A donor in a parabolic well and a parallel magnetic field

The confinement has ω_x = 0.5, and B = 0.5 lies along z. In effective atomic units and without spin, H = ½(p + A)² + 0.125x² − 1/r, with A = (0, ½x, 0). Enclose E, the lowest level with even parity under (x, y) → (−x, −y) and even parity under z → −z, in the 3D continuum.

Bounds, including intermediate ones, are rounded outwards (lower ones down, upper ones up), and each ε up to which W ≥ 0 is proved is rounded down. Gaps and percentages come from the printed numbers.

Expanded, H = H₀ − 1/r with H₀ = ½p² + 0.25x² + ½x p_y. Its normal modes have Ω⁴ − 0.5Ω² = 0, or Ω = 0 and 0.7071, and motion along z is free. So its spectrum in the sector starts at E₀ ≈ 0.3536.

By the diamagnetic inequality, 0.47(p + A)² − 1/r ≥ −0.5/0.94. The rest of H is at least 0.0630, so E ≥ −0.4690. Giving 0.245p² to the attraction puts its level n = 1 at −0.5/0.49. Then H₀ − 0.245p² has Ω⁴ − 0.255Ω² = 0, or Ω = 0 and 0.50498, so it's at least 0.2524. Together, E ≥ −0.7681. From above, the trial function e^(−λr) with nℓ, m = 1s, 0 has ⟨H⟩ = 0.5λ² − λ + 0.25/λ², and λ = 1.3 gives E ≤ −0.3070.

To prove E ≥ ε, show that H − ε has no negative eigenvalue. For a share t of the kinetic energy, write H − ε = [t(p² + λ²)/2 − 1/r] + W. The bracket is diagonal in the Sturmians, which are Coulomb functions with the common exponent λ and ⟨1/r⟩ = 1. Its entries are tλn − 1, with n = radial nodes + ℓ + 1, so only the first few are negative. If W ≥ 0, then W ≥ WP(PWP)⁻¹PW for any projector P (Aronszajn), and with P on a few Sturmians that leaves a finite matrix. For one function φ, with w = ⟨s, Wφ⟩ on each Sturmian s, the determinant changes sign, so that one negative eigenvalue is lifted, if ⟨φ, Wφ⟩ + Σw²/(tλn − 1) < 0. Sturmians left out of a table have w = 0.

Take t = 0.5, λ = 1.5 and ε = −0.422. Then H₀ − 0.25p² has Ω⁴ − 0.25Ω² = 0, or Ω = 0 and 0.5, so it's at least 0.25000. That is at least ε + tλ²/2 = 0.1405, so W ≥ 0. For the single Sturmian φ with nℓ, m = 1s, 0,
  Wφ = [0.75/r − 0.703 + 0.25x² + ½x p_y]φ.
The table has each operator's element between s and φ at λ = 1. By scaling, w is their sum with the weights −0.703/1.5 ≈ −0.46867, 0.25/1.5³ ≈ 0.074074 and 0.5/1.5 ≈ 0.33333, plus 0.75 for s = φ.
s (nℓ, m) | overlap | x² | x p_y | w | tλn − 1 | w²/(tλn − 1)
1s, 0 | 1 | 1 | 0 | 0.3554 | −0.25 | −0.5052
2s, 0 | −√2/2 | −3√2/2 | 0 | 0.1743 | 0.5 | 0.06076
3s, 0 | 0 | √3 | 0 | 0.1283 | 1.25 | 0.01317
3d, 2 | 0 | 3/2 | 1/2 | 0.2778 | 1.25 | 0.06174
3d, 0 | 0 | −√6/2 | 0 | −0.09072 | 1.25 | 0.006584
3d, −2 | 0 | 3/2 | −1/2 | −0.05555 | 1.25 | 0.0025
4s, 0 | 0 | −1/2 | 0 | −0.03704 | 2 | 6.9e-4
4d, 2 | 0 | −√6/4 | 0 | −0.04536 | 2 | 0.0010
4d, 0 | 0 | 1/2 | 0 | 0.03704 | 2 | 6.9e-4
4d, −2 | 0 | −√6/4 | 0 | −0.04536 | 2 | 0.0010
The last column and ⟨φ, Wφ⟩ = 0.3554 add up to −0.0017 < 0. That lifts the bracket's only negative entry, so E ≥ −0.422.

A mixture φ = Σ c·s does better, at t = 0.41, λ = 1.8 and ε = −0.401. Then H₀ − 0.205p² has Ω⁴ − 0.295Ω² = 0, or Ω = 0 and 0.543139, so it's at least 0.27156. That covers ε + tλ²/2 = 0.2632. With ⟨X⟩ for ⟨s, Xφ⟩ at λ = 1.8,
  w = ⟨s, Wφ⟩ = 1.062·n·c − 1.219⟨1⟩ + 0.25⟨x²⟩ + 0.5⟨x p_y⟩.
s (nℓ, m) | c | ⟨1⟩ | ⟨x²⟩ | ⟨x p_y⟩ | w | tλn − 1 | w²/(tλn − 1)
1s, 0 | 6 | 3.7262 | 1.3925 | 0 | 2.1779 | −0.262 | −18.104
2s, 0 | −1 | −3.4681 | −3.3827 | 0 | 1.2579 | 0.476 | 3.3242
3s, 0 | 0 | 0.680414 | 3.46198 | 0 | 0.036070 | 1.214 | 0.00107
3d, 2 | 0 | 0 | 2.4526 | 2.0595 | 1.6429 | 1.214 | 2.2233
3d, 0 | 0 | 0 | −2.0025 | 0 | −0.50063 | 1.214 | 0.20645
3d, −2 | 0 | 0 | 2.45256 | −2.05950 | −0.41661 | 1.214 | 0.14297
4s, 0 | 0 | 0 | −1.6056 | 0 | −0.40140 | 1.952 | 0.0825
4d, 2 | 0 | 0 | −1.52099 | −0.481125 | −0.62081 | 1.952 | 0.19744
4d, 0 | 0 | 0 | 1.24188 | 0 | 0.31047 | 1.952 | 0.0494
4d, −2 | 0 | 0 | −1.5210 | 0.48113 | −0.13969 | 1.952 | 0.0100
5s, 0 | 0 | 0 | 0.27111 | 0 | 0.067778 | 2.69 | 0.00171
5d, 2 | 0 | 0 | 0.27781 | 0 | 0.069453 | 2.69 | 0.00179
5d, 0 | 0 | 0 | −0.22683 | 0 | −0.056708 | 2.69 | 0.00120
5d, −2 | 0 | 0 | 0.27781 | 0 | 0.069453 | 2.69 | 0.00179
Here Σ cw = 11.81 and the last column sums to −11.86. Their total is negative, so E ≥ −0.401.

Now P takes all Sturmians with n ≤ N. The upper bound is Rayleigh–Ritz's in the same shells, with its own λ, and both are checked in interval arithmetic.
N | functions | λ | t | lower | upper | gap/binding | seconds, given λ
1 | 1 | 1.6 | 0.5 | −0.401 | −0.307 | 0.13 | 0.01
2 | 2 | 1.6 | 0.5 | −0.396 | −0.321 | 0.10 | 0.01
3 | 6 | 1.6 | 0.49 | −0.3761 | −0.3642 | 0.016 | 0.01
5 | 19 | 1.6 | 0.488 | −0.3730 | −0.3707 | 0.0032 | 0.02
7 | 44 | 2 | 0.33 | −0.37202 | −0.37166 | 5.0e-4 | 0.02
10 | 110 | 2 | 0.33 | −0.371822 | −0.371783 | 5.4e-5 | 0.04
14 | 280 | 2 | 0.33 | −0.3717966 | −0.37179496 | 2.3e-6 | 0.2
17 | 489 | 2.5 | 0.21 | −0.371795380 | −0.371795283 | 1.3e-7 | 0.7
With E₀ ≈ 0.3535533906, the binding energy obeys 0.725348673 ≤ E₀ − E ≤ 0.725348771, and relative gaps use its lower end. The earlier lower bounds fall short of the best upper one by 13% (diamagnetic inequality), 55% (shared kinetic energy), 6.9% (one-function projection) and 4.0% (mixture).

Perturbation theory from −1/2 adds 0.25 at first order, and −43/192 (ℓ = 0) and −13/48 (ℓ = 2) at second order. Its total, −0.745, is below the best lower bound by 51% of the binding energy.

Keeping only the lowest angular momenta, at N = 10 and the same λ, with t searched afresh:
max ℓ | its weight in ψ at N = 17 (uncertified) | lower | upper
0 | 0.9701 | −0.401 | −0.323
2 | 0.0281 | −0.3754 | −0.3675
4 | 0.0016 | −0.37235 | −0.37128
6 | 1.4e-4 | −0.371895 | −0.371724

At N = 10 and λ = 2, a small t leaves more Sturmians with tλn < 1, and a large t makes W ≥ 0 fail sooner:
t | 1/(tλ) | W ≥ 0 is proved up to ε = | lower
0.03 | 16.7 | 0.2882 | none found
0.08 | 6.25 | 0.1791 | −0.37224
0.2 | 2.50 | −0.0838 | −0.371874
0.33 | 1.52 | −0.3707 | −0.371822
0.41 | 1.22 | −0.5485 | −0.549

The best Ritz function's moments (uncertified), with the first trial's in brackets, are ⟨1/r⟩ ≈ 1.15 (1.30), ⟨x²⟩ ≈ 0.517 (0.592), ⟨y²⟩ ≈ 0.721 (0.592), ⟨z²⟩ ≈ 0.794 (0.592) and ⟨L_z⟩ ≈ 0.0418 (0).

Other levels, bounded the same way:
sector | level | lower | upper | level − E ≥ | ≤
even m, odd in z | 1 | 0.1453 | 0.1475 | 0.5170 | 0.5193
odd m, even in z | 1 | 0.08986 | 0.09059 | 0.46165 | 0.46239

The sector's lowest level of H + gx² is concave in g, and its slope is the mean ⟨x²⟩. So the chords between lower bounds at ±g and E ≤ −0.371795283 enclose that mean.
g | lower at g | lower at −g | mean ≥ | ≤
0.04 | −0.351818602 | −0.393278632 | 0.499 | 0.538
0.004 | −0.369736535 | −0.373869125 | 0.5146 | 0.5185
0.0004 | −0.371588832 | −0.372002078 | 0.51612 | 0.51699